Weighted cluster bounds for the t–J–V model on the square lattice of staggered dimers at n = 1/4

Spin-½ electrons move on an infinite two-dimensional lattice with sites A and B in each cell, and the operators c are projected so that no site is doubly occupied. Each cell's bonds, with the far end's cell offset in brackets, are of three types:
  α (dimers): A–B, with t = 1, V = 1, J = 2
  β (between dimers): B–A(1,0), B–A(0,1), with t = 0.3, V = 0.3, J = 0.18
  γ (between dimers): B–A(1,1), with t = 0.3, V = 0.3, J = 0.18
Each site has four bonds.

  H = Σ_bonds [−t T_ij + V n_i n_j + J(S_i·S_j − (1/4) n_i n_j)],

with T_ij = Σ_σ (c†_iσ c_jσ + h.c.), n_i = n_i↑ + n_i↓ and S_i the spin at i. There are n = 1/4 electrons per site, or 1/2 per cell, and e is the ground-state energy per site. How well do clusters of 2 to 10 sites bound e from below?

Bounds are rounded outwards (lower ones down, upper ones up), and a tiny safety margin can shift even round values. Unless stated otherwise, gaps and percentages come from the printed numbers.

Single bonds. Sharing each site's terms equally among its bonds writes H − μ Σ n_i, with μ = −1.2, as a sum of two-site operators h.
  α, 1 per cell: h = −T_12 + 2 S_1·S_2 + 0.5 n_1 n_2 + 0.3(n_1 + n_2). With N = 0 to 2 electrons the lowest levels are 0, −0.7 and −0.4.
  β, 2 per cell: h = −0.3 T_12 + 0.18 S_1·S_2 + 0.255 n_1 n_2 + 0.3(n_1 + n_2). The levels are 0, 0 and 0.72.
  γ, 1 per cell: the same h as β.
A cell has ⟨Σ n_i⟩ = 0.5, so e ≥ [−0.7 + 2 × (0) + 0 − 1.2 × 0.5]/2 = −0.6500.

Upper bounds come from trial states. Uncorrelated sites, filled at random, have energy about 0.0395. A Fermi sea with one fixed spin direction on each site (a net spin of 0.12 per site) gives e ≤ −0.3192. Separate strips holding 5/6 of the bonds, in matrix-product states of bond dimension 120, give e ≤ −0.3319. A gap is the distance from a lower bound to −0.3319, relative to the energy 0.0395 + 0.3319 = 0.3714 gained over the uncorrelated sites.

Anderson's clusters. Averaging a ground state over the lattice's symmetries keeps its energy and gives equivalent terms equal means. All sites are equivalent. So if a cluster operator h has the same total coefficient, for each type of term, as one cell of H − μ Σ n_i, then 2e − 0.5μ = ⟨h⟩, which is at least the lowest level λ of h over all sectors of particle number and Sᶻ. Each bound has its own best μ, and a cluster's means refer to a mixture of the lowest states of h with the right density. Several clusters (I, II, …) may share h, and then their λ add. In equal sharing, each of them counts once for every symmetric copy that it has per cell. The table gives the lower bound on e when each total is shared equally, and when the shares are optimized. Sites are named by position, so B10 is site B of cell (1,0).
row | sites | shape | bonds | largest sector | equal weights | optimized | gap | seconds
(a) | A00 B00 A01; A00 B00 A11 | path; path | 1α 1β; 1α 1γ | 6 | −0.5046 | −0.4751 | 39% | <0.1
(b) | B00 A01 B01 A11 | 4-ring | 1α 2β 1γ | 12 | −0.5555 | −0.4751 | 39% | <0.1
(c) | A00 B00 A01 A11 | star | 1α 1β 1γ | 12 | −0.6021 | −0.4751 | 39% | <0.1
(d) | A00 B00 A01 B01 A11 | 4-ring, one dangling site | 2α 2β 1γ | 30 | −0.4561 | −0.4424 | 30% | <0.1
(e) | A00 B00 A01 A10 A11 | star | 1α 2β 1γ | 30 | −0.6002 | −0.4432 | 30% | <0.1
(f) | A00 B00 A01 B01 A11 B11 | 4-ring, two dangling sites | 3α 2β 1γ | 90 | −0.4533 | −0.4326 | 27% | 0.1
(g) | A00 B00 A01 B01 A10 A11 | 4-ring, two dangling sites | 2α 3β 1γ | 90 | −0.4819 | −0.4312 | 27% | 0.2
(h) | A00 B00 A01 B01 A10 B10 A11 | two 4-rings, one dangling site | 3α 4β 1γ | 210 | −0.4391 | −0.4279 | 26% | 0.2
(i) | A00 B00 A01 B01 A10 B10 A11 B11 | two 4-rings, two dangling sites | 4α 4β 1γ | 560 | −0.4479 | −0.4253 | 25% | 0.4
(j) | A00 B00 A01 B01 A10 B10 A11 B11 A12 | three 4-rings, one dangling site | 4α 5β 2γ | 1680 | −0.4266 | −0.4109 | 21% | 2
(k) | A00 B00 A01 B01 A02 B02 A11 B11 A12 B12 | three 4-rings, two dangling sites | 5α 5β 2γ | 4200 | −0.4191 | −0.4044 | 20% | 17
(l) | A00 B00 A01 B01 A02 A10 B10 A11 B11 A12 | three 4-rings, two dangling sites | 4α 6β 2γ | 4200 | −0.4381 | −0.4056 | 20% | 17
With equal weights (b), (c), (e), (g), (i) and (l) each lose to some smaller cluster. Optimized, (j) with 9 sites beats every equal-weight row.

Number the sites as listed, from 1. Row (a) has bonds α 12, β 23 in I and α 12, γ 23 in II. Its optimized weights, at μ = −1.9, round to
  h on I = −0.59 T_12 − 0.6 T_23 + 1.33 S_1·S_2 + 0.36 S_2·S_3 + 0.33 n_1 n_2 + 0.51 n_2 n_3 + 0.59 n_1 + 1.19 n_2 + 0.6 n_3.
  h on II = −0.41 T_12 − 0.3 T_23 + 0.67 S_1·S_2 + 0.18 S_2·S_3 + 0.17 n_1 n_2 + 0.255 n_2 n_3 + 0.41 n_1 + 0.71 n_2 + 0.3 n_3.
With 0, 1, 2, … electrons the lowest levels are about 0.000, 0.000, 0.44, 2.20 on I; 0.000, 0.000, 0.31, 1.33 on II. The proved minima give e ≥ [−0.0001 − 0.0001 − 1.9 × 0.5]/2 = −0.4751.

Row (f) has bonds α 12 34 56, β 23 45, γ 25. Its optimized weights, at μ = −1.34, round to
  h = −0.7(T_12 + T_56)/2 − 0.3 T_34 − 0.6(T_23 + T_45)/2 − 0.3 T_25 + 1.36(S_1·S_2 + S_5·S_6)/2 + 0.64 S_3·S_4 + 0.36(S_2·S_3 + S_4·S_5)/2 + 0.18 S_2·S_5 + 0.29(n_1 n_2 + n_5 n_6)/2 + 0.21 n_3 n_4 + 0.51(n_2 n_3 + n_4 n_5)/2 + 0.255 n_2 n_5 + 0.53(n_1 + n_6)/2 + 1.33(n_2 + n_5)/2 + 0.82(n_3 + n_4)/2.
The levels are about 0.00, −0.196, −0.195, 0.04, 0.47, 1.26, 2.43. The proved minimum gives e ≥ [−0.1956 − 1.34 × 0.5]/2 = −0.4328. A separate certificate, not shown, has less rounded coefficients, and its own minimum over all particle numbers gives −0.4326.

Row (g) has bonds α 12 34, β 23 25 46, γ 26. Its optimized weights, at μ = −1.32, round to
  h = −0.41 T_12 − 0.59 T_34 − 0.4 T_23 − 0.2 T_25 − 0.3 T_26 + 0.84 S_1·S_2 + 1.16 S_3·S_4 + 0.2 S_2·S_3 + 0.12 S_2·S_5 + 0.04 S_4·S_6 + 0.18 S_2·S_6 + 0.46 n_1 n_2 + 0.04 n_3 n_4 + 0.06 n_2 n_3 + 0.17 n_2 n_5 + 0.28 n_4 n_6 + 0.255 n_2 n_6 + 0.27 n_1 + 0.92 n_2 + 0.78 n_3 + 0.47 n_4 + 0.09 n_5 + 0.11 n_6.
The levels are about 0.00, −0.203, −0.202, −0.02, 0.32, 0.84, 2.39. The proved minimum gives e ≥ [−0.2030 − 1.32 × 0.5]/2 = −0.4315. A separate certificate with less rounded coefficients gives −0.4312.

Row (i) has bonds α 12 34 56 78, β 23 25 47 67, γ 27. In its certificate, at μ = −0.85, h is the sum over rows of the coefficient times the average of the operators.
operators | equal share | mean at equal shares (uncertified) | optimized coefficient, rounded
T_ij on α bonds, total −1:
  T_12, T_78 | 1/2 | 0.42 | −0.41
  T_34, T_56 | 1/2 | 0.44 | −0.59
S_i·S_j on α bonds, total 2:
  S_1·S_2, S_7·S_8 | 1/2 | −0.02 | 0.81
  S_3·S_4, S_5·S_6 | 1/2 | −0.01 | 1.19
n_i n_j on α bonds, total 0.5:
  n_1 n_2, n_7 n_8 | 1/2 | 0.02 | 0.51
  n_3 n_4, n_5 n_6 | 1/2 | 0.02 | −0.01
n_i, total 1.7:
  n_1, n_8 | 1/4 | 0.15 | 0.02
  n_2, n_7 | 1/4 | 0.37 | 0.78
  n_3, n_4, n_5, n_6 | 1/2 | 0.24 | 0.9
The terms that leave no choice add −0.6(T_23 + T_25 + T_47 + T_67)/4 − 0.3 T_27 + 0.36(S_2·S_3 + S_2·S_5 + S_4·S_7 + S_6·S_7)/4 + 0.51(n_2 n_3 + n_2 n_5 + n_4 n_7 + n_6 n_7)/4 + 0.18 S_2·S_7 + 0.255 n_2 n_7.
The levels are about 0.00, −0.28, −0.425, −0.424, −0.408, −0.31, −0.22, 0.31, 1.45. The proved minimum gives e ≥ [−0.4255 − 0.85 × 0.5]/2 ≥ −0.4253. Equal weights let ⟨n_2⟩ exceed ⟨n_1⟩ by 0.22, and the optimum brings both to about 0.25.

Reweighting (i) gains 0.0226, or 19% of its gap at equal weights. By the unrounded bounds of separate runs, reweighting only n_i gives 96% of that gain, only n_i n_j gives 1%, only S_i·S_j gives 1% and only T_ij gives under 1%. Reweighting all but n_i gives 2%, all but n_i n_j gives over 99%, all but S_i·S_j gives over 99% and all but T_ij gives over 99%.

The gap 0.0934 of (i) splits among the terms of H by the difference of their uncertified means:
term | coefficient per site | mean in the bound | in the best trial state | part of the gap
T_ij on α bonds | −0.5 | 0.450 | 0.454 | −0.002
T_ij on β bonds | −0.3 | 0.431 | 0.224 | 0.062
T_ij on γ bonds | −0.15 | 0.431 | 0.310 | 0.018
S_i·S_j on α bonds | 1 | −0.017 | −0.009 | 0.008
n_i n_j on α bonds | 0.25 | 0.023 | 0.015 | −0.002
S_i·S_j on β bonds | 0.18 | −0.023 | −0.010 | 0.002
n_i n_j on β bonds | 0.255 | 0.031 | 0.047 | 0.004
S_i·S_j on γ bonds | 0.09 | −0.020 | −0.012 | 0.001
n_i n_j on γ bonds | 0.1275 | 0.027 | 0.041 | 0.002

Result: −0.4044 ≤ e ≤ −0.3319, a gap of 20%. The lower bound comes from row (k), by a separate certificate that is not shown. The best mean-field energy found, −0.3192, is too high by 0.0127 to 0.0852.